The anatomy of a DQG certificate for AlF₂⁻, (14e, 10o)

The model geometry is C2v, with these bond lengths in Å: each Al–F 1.73. Angle: F1–Al–F2 101°. H is the Coulomb Hamiltonian of 14 electrons in the 10 natural orbitals of a ¹A₁ CASSCF/cc-pVDZ solution, with 9 inner orbitals (5 a₁, 1 b₁, 3 b₂) kept full. This finite model is defined by its integrals in double precision, and its lower bounds say nothing about the continuum.

Orbitals (C2v labels; main atomic weights; outer means beyond the valence shells):
1 (a₁): nonbonding; F 2p 96%
2 (b₂): nonbonding; F 2p 97%
3 (b₁): π(Al–F); F 2p 93%
4 (a₂): nonbonding π; F 2p 99%
5 (a₁): σ(Al–F); F 2p 77%, Al 3s 10%
6 (b₂): σ(Al–F); F 2p 83%, F 2s 10%
7 (a₁): on Al; Al 3s 67%, Al 3p 25%
8 (b₁): Al 3pπ
9 (a₁): partly outer
10 (b₂): partly outer F p

The determinant Φ with occupations |2222222000⟩ lies at −440.9430 hartree. E is H's lowest singlet eigenvalue, in millihartree (mEh) from there, and −E will be called the correlation energy. Which spin and symmetry blocks of the D, Q and G conditions carry the lower bound, and which squares hold its slack?

Energy bounds are rounded outwards (lower ones down, upper ones up). The gaps and percentages that follow come from the printed numbers, except the channels' shares in Φ and Ψ, which are rounded to add up to 100%.

⟨H⟩ is linear in the one- and two-electron density matrices (the moments), so its minimum under conditions that every state obeys is a lower bound, here certified in interval arithmetic. The minimizing moments are called the optimum. With annihilators a, occupations n = a†a and their total N, ⟨B†B⟩ ≥ 0 for any linear combination B of monomials aa (D), a†a† (Q) or a†a (G). The moments are spin-invariant, and obey the sum rules ⟨X(N − 14)⟩ = ⟨XS_z⟩ = 0 for X = 1 or a†a. So the 14 electrons form 28 singlet and 63 triplet pairs, and the 6 holes 6 and 9. The singlet operators are P(p,q) = (a_p↑a_q↓ + a_q↑a_p↓)/√2, P(p,p) = a_p↑a_p↓ and C(p,q) = (a†_p↑a_q↑ + a†_p↓a_q↓)/√2, and the triplets are represented by R(p,q) = a_p↑a_q↑ and M(p,q) = a†_p↑a_q↓. Each condition thus splits into a singlet and a triplet channel, which are matrices with a row for each operator.

Full CI (1,294 ¹A₁ functions) gives a state Ψ with the leading weights |2222222000⟩ 0.946, |2222220200⟩ 0.037, |2222112011⟩ 0.0041, |2222202020⟩ 0.0017, |2222022020⟩ 0.0013, |2221212110⟩ 0.0011 and occupations 1.999, 1.999, 1.998, 1.997, 1.989, 1.987, 1.923, 0.081, 0.015, 0.012. Ψ proves E ≤ −56.93 and is numerically exact, so a lower bound's gap to that is its own slack. DQG gives E ≥ −60.33 in 1.3 s, a gap of 3.40 mEh, or 6.0% of the correlation energy.

The multipliers found write H − L = Σ w B†B, with L the bound and w ≥ 0 in mEh, up to the sum rules and the spin average. So in Φ the squares add up to −L = 60.33 mEh. These are the largest, with the leading terms of each normalized B (all such details are uncertified).
block | terms of B that annihilate Φ | its other terms | w | ⟨B†B⟩ in Φ | product
Q singlet A₁ | 0.95 P†(7,7) − 0.22 P†(5,7) + … | 0.19 P†(8,8) + … | 360 | 0.037 | 13.3
G singlet A₁ | 0.64 C(6,10) + 0.64 C(5,9) + 0.18 C(3,8) + … | 0.18 C(7,7) − 0.07 C(6,6) + 0.05 C(9,5) + 0.05 C(10,6) − 0.04 C(5,5) + … | 1542 | 0.0083 | 12.8
G singlet B₂ | 0.49 C(6,9) + 0.41 C(5,10) − 0.35 C(9,10) + … | 0.04 C(9,6) + 0.03 C(10,5) − 0.03 C(8,4) + 0.02 C(10,7) + 0.02 C(10,1) + … | 2415 | 0.0048 | 11.6
Q singlet A₁ | 0.50 P†(6,6) + 0.48 P†(5,5) + 0.42 P†(1,1) + … | 0.05 P†(9,9) + 0.05 P†(10,10) + 0.01 P†(8,8) | 668 | 0.0051 | 3.41
That is 68% of the sum.

In Ψ they add up to the gap, and the bound would be exact if every B annihilated Ψ. These are the largest there.
block | terms of B that annihilate Φ | its other terms | w | ⟨B†B⟩ in Ψ | product
G singlet B₂ | 0.49 C(6,9) + 0.41 C(5,10) − 0.35 C(9,10) + … | 0.04 C(9,6) + 0.03 C(10,5) − 0.03 C(8,4) + 0.02 C(10,7) + 0.02 C(10,1) + … | 2415 | 0.00018 | 0.435
G triplet B₂ | 0.59 M(9,10) + 0.46 M(5,6) + 0.42 M(10,9) + … | 0.01 M(9,6) + … | 1175 | 0.00029 | 0.341
G singlet B₂ | 0.57 C(5,10) + 0.41 C(9,10) + 0.39 C(6,9) + … | 0.04 C(9,6) + 0.03 C(10,5) − 0.02 C(8,4) + 0.02 C(10,1) + 0.01 C(9,2) + … | 660 | 0.00042 | 0.277
G singlet A₁ | 0.64 C(6,10) + 0.64 C(5,9) + 0.18 C(3,8) + … | 0.18 C(7,7) − 0.07 C(6,6) + 0.05 C(9,5) + 0.05 C(10,6) − 0.04 C(5,5) + … | 1542 | 0.00013 | 0.200
That is 37% of the sum.

Each channel's share of those two sums, over all its squares before rounding, and the bound without it:
channel | rows | in Φ | in Ψ | E ≥ without it | factor on the gap
D singlet | 55 | 7% | 6% | −61.06 | ×1.21
D triplet | 45 | < 1% | < 1% | −60.33 | ×1.00
Q singlet | 55 | 36% | 12% | −68.24 | ×3.33
Q triplet | 45 | 1% | 17% | −63.71 | ×1.99
G singlet | 100 | 51% | 49% | −145.5 | ×26.1
G triplet | 100 | 5% | 16% | −65.24 | ×2.44

Without the G singlet, the optimum violates G, for example on orbitals 1, 2 [nonbonding], 9 [partly outer] and 10 [partly outer F p]. Take B₁ = a†₂↑a₁↑ and B₂ = a†₉↑a₁₀↑.
rounded mean of | Ψ | optimum
B₁†B₁ = n₁↑(1−n₂↑) = n₁↑ − n₁↑n₂↑ | 0.001 | 0.015
B₂†B₂ = (1−n₉↑)n₁₀↑ = n₁₀↑ − n₉↑n₁₀↑ | 0.006 | 0.000
B₁†B₂ = a†₁↑a₂↑a†₉↑a₁₀↑ = a†₁↑a†₉↑a₁₀↑a₂↑ | 0.000 | 0.012
In the last column B₂ has a mean square of about zero, which by Cauchy–Schwarz leaves no room for such a cross term. For B = B₁ − B₂, ⟨B†B⟩ = 0.015 + 0.000 − 2×0.012 = −0.009, against 0.007 in Ψ.

Without the Q singlet, the optimum violates Q, for example on orbitals 7 [on Al] and 8 [Al 3pπ]. Take B₁ = a†₈↑a†₈↓ and B₂ = a†₇↑a†₇↓.
rounded mean of | Ψ | optimum
B₁†B₁ = (1−n₈↑)(1−n₈↓) = 1 − n₈↑ − n₈↓ + n₈↑n₈↓ | 0.958 | 0.939
B₂†B₂ = (1−n₇↑)(1−n₇↓) = 1 − n₇↑ − n₇↓ + n₇↑n₇↓ | 0.038 | 0.026
B₁†B₂ = a₈↓a₈↑a†₇↑a†₇↓ = a†₇↑a†₇↓a₈↓a₈↑ | −0.190 | −0.194
In the last column the cross term's size exceeds the Cauchy–Schwarz limit √(0.939×0.026) = 0.156. For B = B₁ + 4B₂, ⟨B†B⟩ = 0.939 + 16×0.026 − 8×0.194 = −0.197, against 0.046 in Ψ.

Without the G triplet, the optimum violates G, for example on orbitals 9 [partly outer] and 10 [partly outer F p]. Take B₁ = a†₁₀↑a₉↓ and B₂ = a†₉↑a₁₀↓.
rounded mean of | Ψ | optimum
B₁†B₁ = n₉↓(1−n₁₀↑) = n₉↓ − n₉↓n₁₀↑ | 0.0052 | 0.0015
B₂†B₂ = (1−n₉↑)n₁₀↓ = n₁₀↓ − n₉↑n₁₀↓ | 0.0034 | 0.0001
B₁†B₂ = a†₉↓a₁₀↑a†₉↑a₁₀↓ = −a†₉↑a†₉↓a₁₀↓a₁₀↑ | −0.0023 | −0.0027
In the last column the cross term's size exceeds the Cauchy–Schwarz limit √(0.0015×0.0001) = 0.0004. For B = B₁ + B₂, ⟨B†B⟩ = 0.0015 + 0.0001 − 2×0.0027 = −0.0038, against 0.0040 in Ψ.

Without the Q triplet, the optimum violates Q, for example on orbitals 1, 2 [nonbonding], 3 [π(Al–F)] and 4 [nonbonding π]. Take B₁ = a†₁↑a†₃↑ and B₂ = a†₂↑a†₄↑.
rounded mean of | Ψ | optimum
B₁†B₁ = (1−n₁↑)(1−n₃↑) = 1 − n₁↑ − n₃↑ + n₁↑n₃↑ | 0.0000 | 0.0000
B₂†B₂ = (1−n₂↑)(1−n₄↑) = 1 − n₂↑ − n₄↑ + n₂↑n₄↑ | 0.0000 | −0.0003
B₁†B₂ = a₃↑a₁↑a†₂↑a†₄↑ = a†₂↑a†₄↑a₃↑a₁↑ | 0.0000 | −0.0012
The last column's −0.0003 for B₂ is already impossible, and the cross term makes it worse. For B = B₁ + B₂, ⟨B†B⟩ = 0.0000 − 0.0003 − 2×0.0012 = −0.0027, against 0.0000 in Ψ.

Without the D singlet, the optimum violates D, for example on orbitals 7 [on Al], 8 [Al 3pπ] and 10 [partly outer F p]. Take B₁ = a₇↓a₇↑, B₂ = a₈↓a₈↑ and B₃ = a₁₀↓a₁₀↑.
rounded mean of | Ψ | optimum
B₁†B₁ = n₇↑n₇↓ | 0.961 | 0.959
B₂†B₂ = n₈↑n₈↓ | 0.038 | 0.040
B₃†B₃ = n₁₀↑n₁₀↓ | 0.002 | 0.003
B₁†B₂ = a†₇↑a†₇↓a₈↓a₈↑ | −0.190 | −0.192
B₁†B₃ = a†₇↑a†₇↓a₁₀↓a₁₀↑ | −0.008 | −0.027
B₂†B₃ = a†₈↑a†₈↓a₁₀↓a₁₀↑ | 0.002 | −0.003
For B = B₁ + 4B₂ + 4B₃, the last column gives ⟨B†B⟩ = 0.959 + 16×0.040 + 16×0.003 − 8×0.192 − 8×0.027 − 32×0.003 = −0.201, against 0.081 in Ψ.

Dropping a single symmetry block of G gives these lower bounds, and factors on the gap.
symmetry | rows | singlet | triplet
A₁ | 30 | −105.2 (×14.2) | −61.15 (×1.24)
A₂ | 20 | −60.88 (×1.16) | −60.34 (×1.00)
B₁ | 22 | −62.16 (×1.54) | −60.37 (×1.01)
B₂ | 28 | −126.6 (×20.5) | −63.99 (×2.08)